Order of two Bloch levels at Γ in a simple cubic lattice with space group Pa3̄

A particle in the infinite continuum has H = −∇² + V, with

V = 0.5 C₁ − C₂
C₁ = cos(2x + y) − cos(2x − y) + cyclic
C₂ = sin 2x cos y sin z + cyclic

Lengths are in units of a/2π and energies of (2πħ/a)²/2m, for a cube of side a. Reciprocal vectors G = (h, j, l) have integer entries, and |G|² = h² + j² + l².

At Bloch vector k = (0, 0, 0), sector A is even under (x, y, z) → (−x + π, y + π, z) and (x, −y + π, z + π), and odd under (−x, y + π, −z + π). Sector B is even under (x + π, y, −z + π), and odd under (−x + π, y + π, z) and (x, −y + π, z + π). Bound their lowest levels, E_A and E_B, and Δ = E_B − E_A. “+ cyclic” adds the two images, under x → y → z → x, of all the terms before it in its sum.

Bounds are rounded outwards (lower ones down, upper ones up). Percentages and bounds on Δ come from the printed numbers.

Term by term V ≥ −(0.5×6 + 1×3) = −6, and subdividing the cell proves V ≥ v = −3.72.

Sector A has symmetrized waves of kinetic energy 1, 2, 3, …, of which 20 are needed.

function | kinetic energy t | mean square
f₁ = sin x | 1 | 1/2
f₂ = cos x sin y | 2 | 1/4
f₃ = cos x cos y sin z | 3 | 1/8
f₄ = sin 2z | 4 | 1/2
f₅ = sin x cos 2y | 5 | 1/4
f₆ = sin 2y cos z | 5 | 1/4
f₇ = sin 2x cos y cos z | 6 | 1/8
f₈ = sin x sin 2y sin z | 6 | 1/8
f₉ = cos 2x sin 2z | 8 | 1/4
f₁₀ = cos 2y sin 2z | 8 | 1/4
f₁₁ = sin 3x | 9 | 1/2
f₁₂ = cos 2x sin 2y cos z | 9 | 1/8
f₁₃ = sin 2x sin y sin 2z | 9 | 1/8
f₁₄ = cos 3x sin y | 10 | 1/4
f₁₅ = cos 3x cos y sin z | 11 | 1/8
f₁₆ = cos x cos 3y sin z | 11 | 1/8
f₁₇ = cos 2x cos 2y sin 2z | 12 | 1/8
f₁₈ = sin 3x cos 2y | 13 | 1/4
f₁₉ = sin 3x sin 2y sin z | 14 | 1/8
f₂₀ = sin 2x cos 3y cos z | 14 | 1/8

C₁f₁ = −f₂ − f₄ − 2 f₈ + f₉ + f₁₄
C₂f₁ = (1/2) f₃ + (1/2) f₆ − (1/2) f₁₂ + (1/2) f₁₃ − (1/2) f₁₅
Vf₁ = −0.5 f₂ − 0.5 f₃ − 0.5 f₄ − 0.5 f₆ − f₈ + 0.5 f₉ + 0.5 f₁₂ − 0.5 f₁₃ + 0.5 f₁₄ + 0.5 f₁₅
C₁f₂ = −(1/2) f₁ − f₃ + (1/2) f₅ − (1/2) f₁₁ − f₁₃ + f₁₆ + (1/2) f₁₈
C₂f₂ = (1/4) f₄ + (1/4) f₇ + (1/4) f₈ + (1/4) f₉ − (1/4) f₁₀ − (1/4) f₁₇ + (1/4) f₁₉ − (1/4) f₂₀
Vf₂ = −0.25 f₁ − 0.5 f₃ − 0.25 f₄ + 0.25 f₅ − 0.25 f₇ − 0.25 f₈ − 0.25 f₉ + 0.25 f₁₀ − 0.25 f₁₁ − 0.5 f₁₃ + 0.5 f₁₆ + 0.25 f₁₇ + 0.25 f₁₈ − 0.25 f₁₉ + 0.25 f₂₀

So f₁ has energy θ = 1, and squared couplings (after normalization) w₂ = 0.5²/2 = 0.125, w₃ = 0.5²/4 = 0.0625, w₄ = 0.5² = 0.25, w₆ = 0.5²/2 = 0.125, w₈ = 1²/4 = 0.25, w₉ = 0.5²/2 = 0.125, w₁₂ = 0.5²/4 = 0.0625, w₁₃ = 0.5²/4 = 0.0625, w₁₄ = 0.5²/2 = 0.125 and w₁₅ = 0.5²/4 = 0.0625. Orthogonal to f₁ and f₂, H ≥ t + v ≥ 3 − 3.72 = −0.72. So E = −0.85 is a lower bound if the Schur complement of H − E on f₁ and f₂ is nonnegative. Each other function lowers that by at most the product of its couplings over t + v − E, which leaves 1/2 × [[a, b], [b, c]], with
a = 1.85 − 0.0625/0.13 − 0.25/1.13 − 0.125/2.13 − 0.25/3.13 − 0.125/5.13 − 0.125/6.13 − 0.125/7.13 − 0.0625/8.13 ≥ 0.939
c = 1.425 − 0.0625/0.13 − 0.0625/1.13 − 0.03125/2.13 − 0.03125/3.13 − 0.0625/5.13 − 0.125/6.13 − 0.0625/8.13 − 0.015625/9.13 − 0.03125/10.13 − 0.03125/11.13 ≥ 0.816
|b| = |−0.25 − 0.0625/0.13 − 0.125/1.13 − 0.0625/3.13 + 0.0625/5.13 − 0.0625/6.13| ≤ 0.86
As a > 0 and ac ≥ b², E_A ≥ −0.85. From above, f₁ + u f₂ has energy (1 − 0.5 u + u²)/(1 + 0.5 u²), and u = 0.45 gives E_A ≤ 0.89.

Sector B starts at t = 1, 2, 2, …, of which 20 are needed.

function | t | mean square
g₁ = cos y | 1 | 1/2
g₂ = cos x cos z | 2 | 1/4
g₃ = sin y sin z | 2 | 1/4
g₄ = sin x sin y cos z | 3 | 1/8
g₅ = sin 2x sin z | 5 | 1/4
g₆ = cos y cos 2z | 5 | 1/4
g₇ = cos x cos 2y cos z | 6 | 1/8
g₈ = sin x cos y sin 2z | 6 | 1/8
g₉ = sin 2x sin 2y | 8 | 1/4
g₁₀ = sin 2x cos 2y sin z | 9 | 1/8
g₁₁ = cos x sin 2y sin 2z | 9 | 1/8
g₁₂ = cos 3y | 9 | 1/2
g₁₃ = cos x cos 3z | 10 | 1/4
g₁₄ = sin 3y sin z | 10 | 1/4
g₁₅ = sin x sin 3y cos z | 11 | 1/8
g₁₆ = sin x sin y cos 3z | 11 | 1/8
g₁₇ = sin 2x sin 2y cos 2z | 12 | 1/8
g₁₈ = cos 3y cos 2z | 13 | 1/4
g₁₉ = sin x cos 3y sin 2z | 14 | 1/8
g₂₀ = cos x cos 2y cos 3z | 14 | 1/8

C₁g₁ = −g₃ − 2 g₈ − g₉ − g₁₄
C₂g₁ = (1/2) g₄ + (1/2) g₅ + (1/2) g₁₀ + (1/2) g₁₁ + (1/2) g₁₅
Vg₁ = −0.5 g₃ − 0.5 g₄ − 0.5 g₅ − g₈ − 0.5 g₉ − 0.5 g₁₀ − 0.5 g₁₁ − 0.5 g₁₄ − 0.5 g₁₅
C₁g₃ = −(1/2) g₁ − g₄ − g₅ + (1/2) g₆ + g₁₀ + (1/2) g₁₂ + g₁₆ − (1/2) g₁₈
C₂g₃ = (1/4) g₂ − (1/4) g₇ + (1/4) g₈ + (1/4) g₉ − (1/4) g₁₃ − (1/4) g₁₇ − (1/4) g₁₉ + (1/4) g₂₀
Vg₃ = −0.25 g₁ − 0.25 g₂ − 0.5 g₄ − 0.5 g₅ + 0.25 g₆ + 0.25 g₇ − 0.25 g₈ − 0.25 g₉ + 0.5 g₁₀ + 0.25 g₁₂ + 0.25 g₁₃ + 0.5 g₁₆ + 0.25 g₁₇ − 0.25 g₁₈ + 0.25 g₁₉ − 0.25 g₂₀

Here θ = 1, and w₃ = 0.5²/2 = 0.125, w₄ = 0.5²/4 = 0.0625, w₅ = 0.5²/2 = 0.125, w₈ = 1²/4 = 0.25, w₉ = 0.5²/2 = 0.125, w₁₀ = 0.5²/4 = 0.0625, w₁₁ = 0.5²/4 = 0.0625, w₁₄ = 0.5²/2 = 0.125 and w₁₅ = 0.5²/4 = 0.0625. Keeping g₁ and g₃, with E = −1.74 below 2 − 3.72:
a = 2.74 − 0.0625/1.02 − 0.125/3.02 − 0.25/4.02 − 0.125/6.02 − 0.125/7.02 − 0.125/8.02 − 0.0625/9.02 ≥ 2.514
c = 1.87 − 0.03125/0.02 − 0.0625/1.02 − 0.15625/3.02 − 0.03125/4.02 − 0.03125/6.02 − 0.125/7.02 − 0.03125/8.02 − 0.0625/9.02 − 0.015625/10.02 − 0.03125/11.02 − 0.03125/12.02 ≥ 0.145
|b| = |−0.25 − 0.0625/1.02 − 0.125/3.02 − 0.0625/4.02 − 0.0625/6.02 + 0.0625/7.02| ≤ 0.37
As a > 0 and ac ≥ b², E_B ≥ −1.74. From above, g₁ + u g₃ has energy (1 − 0.5 u + u²)/(1 + 0.5 u²), and u = 0.45 gives E_B ≤ 0.89.

So far −2.63 ≤ Δ ≤ 1.74, which leaves the order open. Now let P project on a sector's n functions of least kinetic energy, listed above or not. Ritz's upper bound ignores the rest. Schur's lower bound keeps the couplings to them, but lowers V to −3.72 among them. Aronszajn's lowers W = V + 3.72 ≥ 0 to WP(PWP)⁻¹PW, and also bounds the second level, which Temple's inequality needs.

sector | n | Ritz (upper) | Schur | Aronszajn | Temple | (upper − best lower)/splitting | time
A | 1 | 1.00 | −1.78 | −1.74 | no bound | 5960% | 5 ms
A | 3 | 0.84 | −0.20 | −0.09 | no bound | 2023% | 4 ms
A | 7 | 0.69 | 0.33 | 0.38 | −0.27 | 674% | 5 ms
A | 16 | 0.556 | 0.502 | 0.505 | 0.278 | 111% | 6 ms
A | 38 | 0.5205 | 0.5186 | 0.5187 | 0.5007 | 3.9% | 11 ms
A | 86 | 0.518983 | 0.518952 | 0.518953 | 0.518391 | 0.065% | 25 ms
A | 193 | 0.51895597 | 0.51895593 | 0.51895592 | 0.51895476 | 8.7×10⁻⁵% | 0.1 s
B | 1 | 1.00 | −1.77 | −1.74 | no bound | 5960% | 3 ms
B | 3 | 0.89 | −0.90 | −0.79 | no bound | 3655% | 4 ms
B | 7 | 0.74 | 0.39 | 0.43 | −0.59 | 674% | 5 ms
B | 19 | 0.585 | 0.556 | 0.558 | 0.357 | 59% | 8 ms
B | 43 | 0.5659 | 0.5647 | 0.5648 | 0.5476 | 2.4% | 13 ms
B | 100 | 0.5649332 | 0.5649258 | 0.5649260 | 0.5647001 | 0.016% | 34 ms
B | 224 | 0.56492651 | 0.56492649 | 0.56492649 | 0.56492624 | 4.4×10⁻⁵% | 0.1 s

Hence 0.04597052 ≤ Δ ≤ 0.04597058, and A is lower. Among all the levels at this k (uncertified), E_A is shared by bands 2 to 4 and E_B is shared by bands 5 to 7.

First-order perturbation theory gives Δ = 0, missing the splitting. Second order gives 1 − 0.125/1 − 0.0625/2 − 0.25/3 − 0.125/4 − 0.25/5 − 0.125/7 − 0.125/8 − 0.125/9 − 0.0625/10 ≈ 0.6255 for A, which is provably too high, by about 232% of |Δ|. For B it gives 1 − 0.125/1 − 0.0625/2 − 0.125/4 − 0.25/5 − 0.125/7 − 0.125/8 − 0.125/9 − 0.0625/10 ≈ 0.7089, which is provably too high, by about 313% of |Δ|.

Against E_A ≈ 0.519, at n = 7 the Ritz value, 0.687, is 0.168 too high and the Schur bound, 0.338, is 0.181 too low. The omitted part of the state has mean kinetic energy 7.4 and mean potential −0.9 (uncertified), where the bound assumes −3.72. Giving every omitted function the least of their kinetic energies, 6, makes the Schur bound 0.167, which multiplies its error by 1.9. Using the floor −6 instead makes the Schur bound −0.506, which multiplies its error by 5.7.